A quantum Hall bilayer at total filling 1 of graphene's N = 2 Landau level, with softened Coulomb repulsion

Spin-polarized electrons, half in each of two infinite planes, are confined to graphene's N = 2 Landau level, at total filling ν = 1, with no tunnelling. Lengths are in magnetic lengths ℓ, and energies in e²/ℓ. The Coulomb law is softened over a length 1.5. The pair potential is v(r) = 1/√(r² + 2.25), with transform v̂(k) = 2π exp(−1.5k)/k. The level's form factor is F = 1 − (3/4)x + (1/16)x², with x = k². Between the layers it is v_o = v(√(r² + d²)), for separations d = 0.5, 1.5 and 4. We bound ε, the least interaction energy per particle less the uniform mean field, in this projected model.

Bounds are rounded outwards: lower ones down, and upper ones (the trial states' energies) up. Gaps and percentages come from the printed numbers.

A particle has on average aₘ ≥ 0 partners of relative angular momentum m in its own layer, and bₘ ≥ 0 in the other. The guiding centres Rⱼ have three nonnegative structure factors s = ⟨|Σⱼσⱼ exp(ik·Rⱼ)|²⟩/N, averaged over angles. In s₊, σ = 1 and the mean density's peak is removed; in s₋, σ = ±1 by layer; and in sₓ, σ flips the layer. With [f] = ∫s f exp(−x/2) dx, x = k² and Laguerre's Lₘ(x),

aₘ = 1 − 2(−1)ᵐ + ([Lₘ]₊ + [Lₘ]₋)/2, bₘ = 1 + ([Lₘ]₊ − [Lₘ]₋)/2, [Lₘ]ₓ = (−1)ᵐ(2 − bₘ).

The last relation holds because swapping a pair's labels is, by the statistics, swapping its positions. Likewise aₘ = 0 for even m. With U_± = F²(v̂ ± v̂_o)/(8π), ε = ε₀ + ([U₊]₊ + [U₋]₋)/2, where ε₀ = −½∫(U₊ + U₋) exp(−x/2) dx = −0.184754, rounded down. Since s ≥ 0, any W ≤ U has [W] ≤ [U], and any Y ≥ 0 has [Y] ≥ 0. A certificate is a W whose moment the constraints bound from below. Interval arithmetic proves each inequality for all x > 0.

d = 0.5. No short certificate was found that gains much.

d = 1.5. No short certificate was found that gains much.

d = 4. No short certificate was found that gains much.

Upper bounds come from Hartree–Fock states. In a coherent one every electron is in the layers' even superposition, and in a staggered one each layer has its own shifted copy of the pattern.

State | d = 0.5 | d = 1.5 | d = 4
coherent uniform occupation | −0.18258 | −0.1703 | −0.1421
staggered stripes | −0.17511 (period 9.5) | −0.1723 (period 6.1) | −0.1718 (period 5.7)
staggered triangular Wigner crystal | −0.17254 | −0.1722 | −0.1721
staggered square Wigner crystal | −0.17305 | −0.1725 | −0.1723
staggered square crystal of 2-particle bubbles | −0.17414 | −0.1741 | −0.1741

Optimized lower bounds follow, first from the pair constraints up to a given m, and last with one group of them left out.

Constraints | d = 0.5 | d = 1.5 | d = 4 | Time
s ≥ 0 alone | −0.18476 | −0.1848 | −0.1848 | –
m ≤ 1 | −0.18476 | −0.1848 | −0.1848 | 0.07 s
m ≤ 3 | −0.18476 | −0.1848 | −0.1848 | 0.1 s
m ≤ 5 | −0.18475 | −0.1848 | −0.1848 | 0.3 s
m ≤ 7 | −0.18474 | −0.1847 | −0.1847 | 0.2 s
m ≤ 11 | −0.18474 | −0.1847 | −0.1847 | 0.4 s
m ≤ 15 | −0.18474 | −0.1847 | −0.1847 | 0.6 s
m ≤ 19 | −0.18474 | −0.1847 | −0.1847 | 0.8 s
m ≤ 19 without the statistics' zeros | −0.18475 | −0.1848 | −0.1848 | –
m ≤ 18 without aₘ ≥ 0 | −0.18476 | −0.1848 | −0.1848 | –
m ≤ 19 without bₘ ≥ 0 | −0.18474 | −0.1847 | −0.1847 | –
m ≤ 19 without sₓ ≥ 0 | −0.18474 | −0.1847 | −0.1847 | –

With gaps relative to the best trial energy:
At d = 0.5, −0.18474 ≤ ε ≤ −0.18258 (1.2%).
At d = 1.5, −0.1847 ≤ ε ≤ −0.1741 (6.1%), so the coherent uniform state (Halperin's 111) isn't the ground state.
At d = 4, −0.1847 ≤ ε ≤ −0.1741 (6.1%), so the coherent uniform state (Halperin's 111) isn't the ground state.